Ising model on the fcc lattice, with J₁, J₂, J₃, J₄ and J₅

The infinite fcc lattice consists of the integer points (x, y, z) with x + y + z even, with metric R² = x² + y² + z². Each site has a spin σ = ±1, and H = Σ J σᵢσⱼ, counting each pair once, with couplings labelled by symmetry class.

class | R² | example | pairs per site
1 | 2 | (0,0,0) to (1,1,0) | 6
2 | 4 | (0,0,0) to (2,0,0) | 3
3 | 6 | (0,0,0) to (2,1,1) | 12
4 | 8 | (0,0,0) to (2,2,0) | 6
5 | 10 | (0,0,0) to (3,1,0) | 12

Bound the ground-state energy per site, E₀, for (J₁, J₂, J₃, J₄, J₅) = (−8, −1, 3, 4, −1), (5, 3, 2, −2, −1), (8, 4, 5, 3, 3) and (12, 8, 6, 2, −3).

With spatial averages C = ⟨σᵢσⱼ⟩, the energy per site is E = 6J₁C₁ + 3J₂C₂ + 12J₃C₃ + 6J₄C₄ + 12J₅C₅. An inequality that holds in every state of a small cluster can be averaged over all the cluster's symmetry images. That makes it a linear constraint on these moments in any configuration, periodic or not. Below, a, b, c, … are the values on a cluster's sites, in order, and brackets give the classes of their pairs. Each step adds a constraint that the last optimum violates, and minimizes E again. The steps were picked from a wider search, with the final certificate known.

For (−8, −1, 3, 4, −1), E = −48C₁ − 3C₂ + 36C₃ + 24C₄ − 12C₅. Term by term, E ≥ −123 at the moments (C₁, C₂, C₃, C₄, C₅) = (1, 1, −1, −1, 1).
On the straight row a (0,0,0), b (1,1,0), c (2,2,0) [ab, bc in class 1; ac in 4], ⟨(a−b+c)²⟩ = 3 − 4C₁ + 2C₄ ≥ 1, as the sum is odd, so L₁ = 1 − 2C₁ + C₄ ≥ 0. It was −2 at the last optimum; now linear programming gives E ≥ −75 at (1, 1, −1, 1, 1).
On the equilateral triangle a (1,2,−1), b (0,0,0), c (2,1,1) [all pairs in class 3], (a+b+c)² ≥ 1 gives L₂ = 1 + 3C₃ ≥ 0. It was −2; now E ≥ −51 at (1, 1, −1/3, 1, 1).
On (0,0,0), (3,1,0), (1,0,1) [ac in 1; bc in 3; ab in 5], (b+c−a)² ≥ 1 gives L₃ = 1 − C₁ + C₃ − C₅ ≥ 0. It was −4/3; now E ≥ −47 at (0, 1, −1/3, −1, 2/3).
On (2,0,0), (0,2,0), (0,0,2) [all pairs in class 4], (a+b+c)² ≥ 1 gives L₄ = 1 + 3C₄ ≥ 0. It was −2; now E ≥ −43 at (1/3, 1, −1/3, −1/3, 1/3).
On (0,0,0), (2,0,0), (0,1,1) [ac in 1; ab in 2; bc in 3], (b+c−a)² ≥ 1 gives L₅ = 1 − C₁ − C₂ + C₃ ≥ 0. It was −2/3; now E ≥ −41 at (1/3, 1/3, −1/3, −1/3, 1/3).
The certificate is E + 41 = (33/2)L₁ + 7L₂ + 12L₃ + (5/2)L₄ + 3L₅, in which no term is negative. From above, a search of periodic cells suggests σ = −1 only where z ≡ 0, 1 mod 4 (4-site cell). Per cell 8 of 24, 4 of 12, 32 of 48, 16 of 24 and 16 of 48 pairs are antiparallel, which matches the optimum, so E₀ = −41.
Relative to the ordering energy (a uniformly random configuration’s energy minus this one’s), 41, the gap went 200%, 83%, 24%, 15%, 4.9%, 0, and dropping one constraint reopens it to 54% (L₁), 34% (L₂), 20% (L₃), 12% (L₄) or 4.9% (L₅). For general couplings the multipliers are (3J₂ + 12J₅ − 6J₁)/2 on L₁, J₂ + 4J₃ + 4J₅ on L₂, −12J₅ on L₃, (2J₁ − J₂ + 4J₄ − 4J₅)/2 on L₄ and −3J₂ on L₅. Varying J₃ alone, the proof holds for J₃ ≥ 5/4.

For (5, 3, 2, −2, −1), E = 30C₁ + 9C₂ + 24C₃ − 12C₄ − 12C₅. With L₁ to L₅, E ≥ −71 at (−1, −1, −1/3, 1, 1).
On (−2,0,0), (0,2,0), (1,0,1) [bc in 3; ab in 4; ac in 5], (b+c−a)² ≥ 1 gives L₆ = 1 + C₃ − C₄ − C₅ ≥ 0. It was −4/3; now E ≥ −55 at (−1, −1, −1/3, 1, −1/3).
On (0,0,0), (1,1,0), (1,0,1) [all pairs in class 1], (a+b+c)² ≥ 1 gives L₇ = 1 + 3C₁ ≥ 0. It was −2; now E ≥ −35 at (−1/3, −1, −1/3, 1, −1/3).
On (0,0,0), (2,0,0), (1,2,1) [ab in 2; ac, bc in 3], (a+b+c)² ≥ 1 gives L₈ = 1 + C₂ + 2C₃ ≥ 0. It was −2/3; now E ≥ −31 at (−1/3, −1, 0, 1, 0).
On (0,0,0), (2,0,0), (1,1,0) [ac, bc in 1; ab in 2], (a+b+c)² ≥ 1 gives L₉ = 1 + 2C₁ + C₂ ≥ 0. It was −2/3; now E ≥ −29 at (−1/3, −1/3, −1/3, 1, −1/3).
On a (0,0,0), b (1,1,0), c (2,1,1), d (1,2,1), e (0,0,2) [ab, bc, bd, cd in 1; ae in 2; ac, ad, be, ce, de in 3], ⟨(a+b+c+d+e)²⟩ = 5 + 8C₁ + 2C₂ + 10C₃ ≥ 1, so L₁₀ = 2 + 4C₁ + C₂ + 5C₃ ≥ 0. It was −4/3; now E ≥ −129/5 at (−1/3, −1/3, −1/15, 1, −1/15).
On a (1,−1,0), b (0,0,0), c (2,0,0), d (1,1,0), e (1,0,1) [ab, ac, ae, bd, be, cd, ce, de in 1; ad, bc in 2], ⟨(a+b+c+d+e)²⟩ = 5 + 16C₁ + 4C₂ ≥ 1, so L₁₁ = 1 + 4C₁ + C₂ ≥ 0. It was −2/3; now E ≥ −114/5 at (−1/10, −3/5, −1/5, 1, −1/5).
On a (2,1,−1), b (0,0,0), c (0,2,0), d (1,0,1), e (2,1,1) [bd, de in 1; ae, bc in 2; ab, ac, ad, be, cd, ce in 3], ⟨(a+b+c+d+e)²⟩ = 5 + 4C₁ + 4C₂ + 12C₃ ≥ 1, so L₁₂ = 1 + C₁ + C₂ + 3C₃ ≥ 0. It was −3/10; now E ≥ −111/5 at (−1/5, −1/5, −1/5, 1, −1/5).
On a (1,0,−1), b (1,−1,0), c (0,0,0), d (2,0,0), e (1,1,0), f (1,0,1), g (0,1,1) [ab, ac, ad, ae, bc, bd, bf, ce, cf, cg, de, df, ef, eg, fg in 1; af, be, cd in 2; ag, bg, dg in 3], ⟨(a+b+c+d+e+f+g)²⟩ = 7 + 30C₁ + 6C₂ + 6C₃ ≥ 1, so L₁₃ = 1 + 5C₁ + C₂ + C₃ ≥ 0. It was −2/5; now E ≥ −21 at (0, −1, 0, 1, 0).
The certificate is E + 21 = 12L₆ + 3L₈ + 6L₁₃. Take σ = −1 only where x + y − z ≡ 0 mod 4 (2-site cell, L1₁ order). Per cell 6 of 12, 6 of 6, 12 of 24, 0 of 12 and 12 of 24 pairs are antiparallel, which matches the optimum, so E₀ = −21.
Relative to the ordering energy, 21, the gap went 238%, 162%, 67%, 48%, 38%, 23%, 8.6%, 5.7%, 0, and dropping one constraint reopens it to 59% (L₆) or 5.7% (L₁₃). Dropping just L₈ costs nothing. The simpler choice of σ = +1 everywhere has moments (1, 1, 1, 1, 1), so the certificate's nonzero terms are L₈ = 4 and L₁₃ = 8, and it lies 3·4 + 6·8 = 60 above the lower bound.

For (8, 4, 5, 3, 3), E = 48C₁ + 12C₂ + 60C₃ + 18C₄ + 36C₅. With L₁ to L₁₃, E ≥ −66 at (−1/3, 1, −1/3, −1/3, −1).
On a (1,0,−1), b (0,1,−1), c (2,0,0), d (3,1,0), e (0,2,0), f (2,2,0), g (1,3,0), k (1,0,1), l (0,1,1) [ab, ac, be, cd, ck, df, eg, el, fg, kl in 1; ak, bl, cf, ef in 2; ad, ae, af, al, bc, bf, bg, bk, cl, dk, ek, fk, fl, gl in 3; ce, dg in 4; ag, bd, cg, de, dl, gk in 5], ⟨(a+b+c+d+e+f+g+k+l)²⟩ = 9 + 20C₁ + 8C₂ + 28C₃ + 4C₄ + 12C₅ ≥ 1, so L₁₄ = 2 + 5C₁ + 2C₂ + 7C₃ + C₄ + 3C₅ ≥ 0. It was −10/3; now E ≥ −262/7 at (−1/3, 1, 1/7, −1/3, −1).
On a (1,0,−1), b (0,1,−1), c (1,−1,0), d (2,0,0), e (−1,1,0), f (0,2,0), g (0,−1,1), k (−1,0,1), l (2,1,1), m (1,2,1), o (0,0,2), p (1,1,2) [ab, ac, ad, be, bf, cd, cg, dl, ef, ek, fm, gk, go, ko, lm, lp, mp, op in 1; ae, af, ag, al, bc, bd, bk, bm, ck, cl, co, dg, dm, dp, eg, em, eo, fk, fl, fp, gp, kp, lo, mo in 3; ak, am, bg, bl, ce, cp, df, do, ep, fo, gl, km in 4; ao, ap, bo, bp, cf, cm, de, dk, el, fg, gm, kl in 5], ⟨(a+b+c+d+e+f+g+k+l+m+o+p)²⟩ = 12 + 36C₁ + 48C₃ + 24C₄ + 24C₅, so L₁₅ = 1 + 3C₁ + 4C₃ + 2C₄ + 2C₅ ≥ 0. It was −44/21; now E ≥ −294/11 at (−5/99, −79/99, 5/11, −1/3, −1).
On a (1,1,−2), b (0,1,−1), c (0,0,0), d (2,0,0), e (3,1,0), f (1,3,0), g (1,0,1), k (0,1,1), l (1,2,1), add these lines, whose means follow the arrows:
  ab + bc + cg + ck + de + dg + fl + gk + kl → 9C₁
  bk + cd + gl → 3C₂
  ac + ad + bd + bf + bg + bl + cl + dk + dl + eg + el + fk → 12C₃
  ae + af + ef → 3C₄
  ag + ak + al + be + ce + cf + df + ek + fg → 9C₅
Over 2⁹ states the least sum is −4, so L₁₆ = 4 + 9C₁ + 3C₂ + 12C₃ + 3C₄ + 9C₅ ≥ 0. It was −112/33; now E ≥ −206/11 at (−1/11, −19/33, 1/33, −1/3, −1/11).
On a (1,0,−1), b (0,1,−1), c (1,2,−1), d (0,0,0), e (2,0,0), f (1,1,0), g (3,1,0), k (0,2,0), l (1,0,1), m (0,1,1), o (2,1,1), p (1,2,1) [ab, ad, ae, af, bc, bd, bf, bk, cf, ck, df, dl, dm, ef, eg, el, eo, fk, fl, fm, fo, fp, go, km, kp, lm, lo, mp, op in 1; ac, al, bm, cp, de, dk, fg, lp, mo in 2; ag, ak, am, ao, be, bl, bp, cd, ce, cg, cm, co, do, dp, em, ep, gl, gp, kl, ko in 3; ap, bo, cl, ek in 4; bg, dg, gk, gm in 5], ⟨(a+b+c+d+e+f+2g+k+l+m+o+p)²⟩ = 15 + 62C₁ + 20C₂ + 48C₃ + 8C₄ + 16C₅ ≥ 1, so L₁₇ = 7 + 31C₁ + 10C₂ + 24C₃ + 4C₄ + 8C₅ ≥ 0. It was −32/11; now E ≥ −18 at (−1/3, 1, −1/3, 1, −1/3).
The certificate is E + 18 = L₁₄ + (17/4)L₁₅ + (5/2)L₁₆ + (1/4)L₁₇. Take σ = −1 only where y ≡ 0 mod 2 (2-site cell, L1₀ order). Per cell 8 of 12, 0 of 6, 16 of 24, 0 of 12 and 16 of 24 pairs are antiparallel, which matches the optimum, so E₀ = −18.
Relative to the ordering energy, 18, the gap went 267%, 108%, 48%, 4.0%, 0, and dropping one constraint reopens it to 1.6% (L₁₄), 38% (L₁₅), 47% (L₁₆) or 4.0% (L₁₇). For general couplings the multipliers are 4J₁ − 7J₂ + 4J₃ − 12J₄ + 4J₅ on L₂, 11J₂ + 17J₄ − 8J₁ − 10J₅ on L₁₄, (4J₂ + 25J₄ − 4J₁ − 14J₅)/4 on L₁₅, (4J₁ − 6J₂ − 11J₄ + 10J₅)/2 on L₁₆ and (4J₁ − 4J₂ − 7J₄ + 2J₅)/4 on L₁₇. Varying J₅ alone, the proof holds for 3 ≤ J₅ ≤ 31/10.

For (12, 8, 6, 2, −3), E = 72C₁ + 24C₂ + 72C₃ + 12C₄ − 36C₅. With L₁ to L₁₇, E ≥ −460/7 at (−1/7, 0, −2/7, −1/3, 6/7).
On a (1,0,−1), b (0,1,−1), c (2,1,−1), d (1,2,−1), e (0,0,0), f (2,0,0), g (1,1,0), k (0,2,0), l (2,2,0), m (1,0,1), o (0,1,1), p (2,1,1), r (1,2,1) [ab, ac, ae, af, ag, bd, be, bg, bk, cd, cf, cg, cl, dg, dk, dl, eg, em, eo, fg, fm, fp, gk, gl, gm, go, gp, gr, ko, kr, lp, lr, mo, mp, or, pr in 1; ad, am, bc, bo, cp, dr, ef, ek, fl, kl, mr, op in 2; ak, al, ao, ap, bf, bl, bm, br, ce, ck, cm, cr, de, df, do, dp, ep, er, fo, fr, km, kp, lm, lo in 3; ar, bp, co, dm, el, fk in 4], ⟨(a+b+c+d+e+f+g+k+l+m+o+p+r)²⟩ = 13 + 72C₁ + 24C₂ + 48C₃ + 12C₄ ≥ 1, so L₁₈ = 1 + 6C₁ + 2C₂ + 4C₃ + C₄ ≥ 0. It was −4/3; now E ≥ −600/11 at (−3/11, 1, −3/11, −3/11, 1).
On a (1,0,−1), b (0,1,−1), c (2,1,−1), d (1,2,−1), e (1,−1,0), f (0,0,0), g (2,0,0), k (−1,1,0), l (1,1,0), m (0,2,0), o (2,2,0), p (1,0,1), r (0,1,1), s (2,1,1), t (1,2,1), add:
  2(cd + cg + cl + co + dl + dm + do + fl + gl + gs + lm + lo + ls + lt + mt + os + ot + st) + ac + af + ag + al + bd + bf + bl + bm + fp + fr + gp + lp + lr + mr + ps + rt − (ae + bk + ep + kr) − 2(ef + eg + fk + km) → 40C₁
  2(cs + dt + fg + fm + go + mo) + ad + bc + pt + rs − 2(el + kl) → 12C₂
  2(cf + cm + ct + df + dg + ds + fs + ft + gt + ms) + am + ao + ar + as + bg + bo + bp + bt + cp + dr + gr + mp + op + or − (ak + be + er + kp) − 2(ce + dk + es + kt) → 22C₃
  2(ek + fo + gm) + at + bs + cr + dp → 10C₄
  −2(ck + de + em + eo + et + gk + ko + ks) → −16C₅
Over 2¹⁵ states the least sum is −12, so L₁₉ = 6 + 20C₁ + 6C₂ + 11C₃ + 5C₄ − 8C₅ ≥ 0. It was −64/11; now E ≥ −112/3 at (1/9, −1/9, −1/3, 1/9, 5/9).
On a (0,0,−2), b (0,−1,−1), c (−1,0,−1), d (1,0,−1), e (0,1,−1), f (0,−2,0), g (−1,−1,0), k (1,−1,0), l (−2,0,0), m (2,0,0), o (−1,1,0), p (1,1,0), r (0,2,0), s (0,−1,1), t (−1,0,1), u (1,0,1), v (0,1,1), w (0,0,2), add:
  2(bc + bd + bg + bk + ce + cg + co + de + dk + dp + eo + ep + gs + gt + ks + ku + ot + ov + pu + pv + st + su + tv + uv) → 48C₁
  2(be + bs + cd + ct + du + ev + gk + go + kp + op + sv + tu) → 24C₂
  2(bo + bp + bt + bu + ck + cp + cs + cv + dg + do + ds + dv + eg + ek + et + eu + gu + gv + kt + kv + os + ou + ps + pt) + ag + ak + ao + ap + bl + bm + cf + cr + df + dr + el + em + ft + fu + gw + kw + ls + lv + ms + mv + ow + pw + rt + ru → 72C₃
  2(bv + cu + dt + es + gp + ko) − (af + al + am + ar + fl + fm + fw + lr + lw + mr + mw + rw) → 0, in class 4
  −2(as + at + au + av + br + bw + cm + cw + dl + dw + ef + ew + fo + fp + fv + gm + gr + kl + kr + lp + lu + mo + mt + rs) → −48C₅
Over 2¹⁸ states the least sum is −40, so L₂₀ = 5 + 6C₁ + 3C₂ + 9C₃ − 6C₅ ≥ 0. It was −1; now E ≥ −464/13 at (−2/13, 20/39, −1/3, 3/13, 17/39).
On a cluster of 17 sites, optimized weights (not listed), checked on all 2¹⁷ states, give L₂₁ = 28 + 90C₁ + 24C₂ + 55C₃ + 19C₄ − 32C₅ ≥ 0. It was −56/39; now E ≥ −808/23 at (−2/69, 16/69, −1/3, 1/23, 29/69).
The certificate is E + 808/23 = (103/23)L₂ + (15/23)L₁₈ + (18/23)L₁₉ + (66/23)L₂₀ + (9/23)L₂₁. Take σ = −1 only where 3x + 9y − z ≡ 0, 2, 6, 8, 14, 20 mod 24 (12-site cell). Per cell 38 of 72, 12 of 36, 96 of 144, 36 of 72 and 44 of 144 pairs are antiparallel, and the moments are (−1/18, 1/3, −1/3, 0, 7/18), so −808/23 ≤ E₀ ≤ −34. The gap, (18/23)·(1/9) + (66/23)·(1/3) + (9/23)·(2/9) = 26/23, comes from L₁₉ = 1/9, L₂₀ = 1/3 and L₂₁ = 2/9. The search did not close it.
Relative to the ordering energy, 34, the gap went 93%, 60%, 9.8%, 5.0%, 3.3%, and dropping one constraint widens it to 6.3% (L₂), 3.9% (L₁₈), 4.5% (L₁₉), 9.8% (L₂₀) or 5.0% (L₂₁). The simpler choice of σ = −1 only where 3x + 3y − z ≡ 0, 2, 6 mod 12 (6-site cell) has moments (0, 1/9, −1/3, 1/9, 1/3), so the certificate's nonzero terms are L₁₉ = 8/9, L₂₀ = 1/3 and L₂₁ = 34/9, and it lies (18/23)·(8/9) + (66/23)·(1/3) + (9/23)·(34/9) = 72/23 above the lower bound.

The searches whose results were kept took 4 s.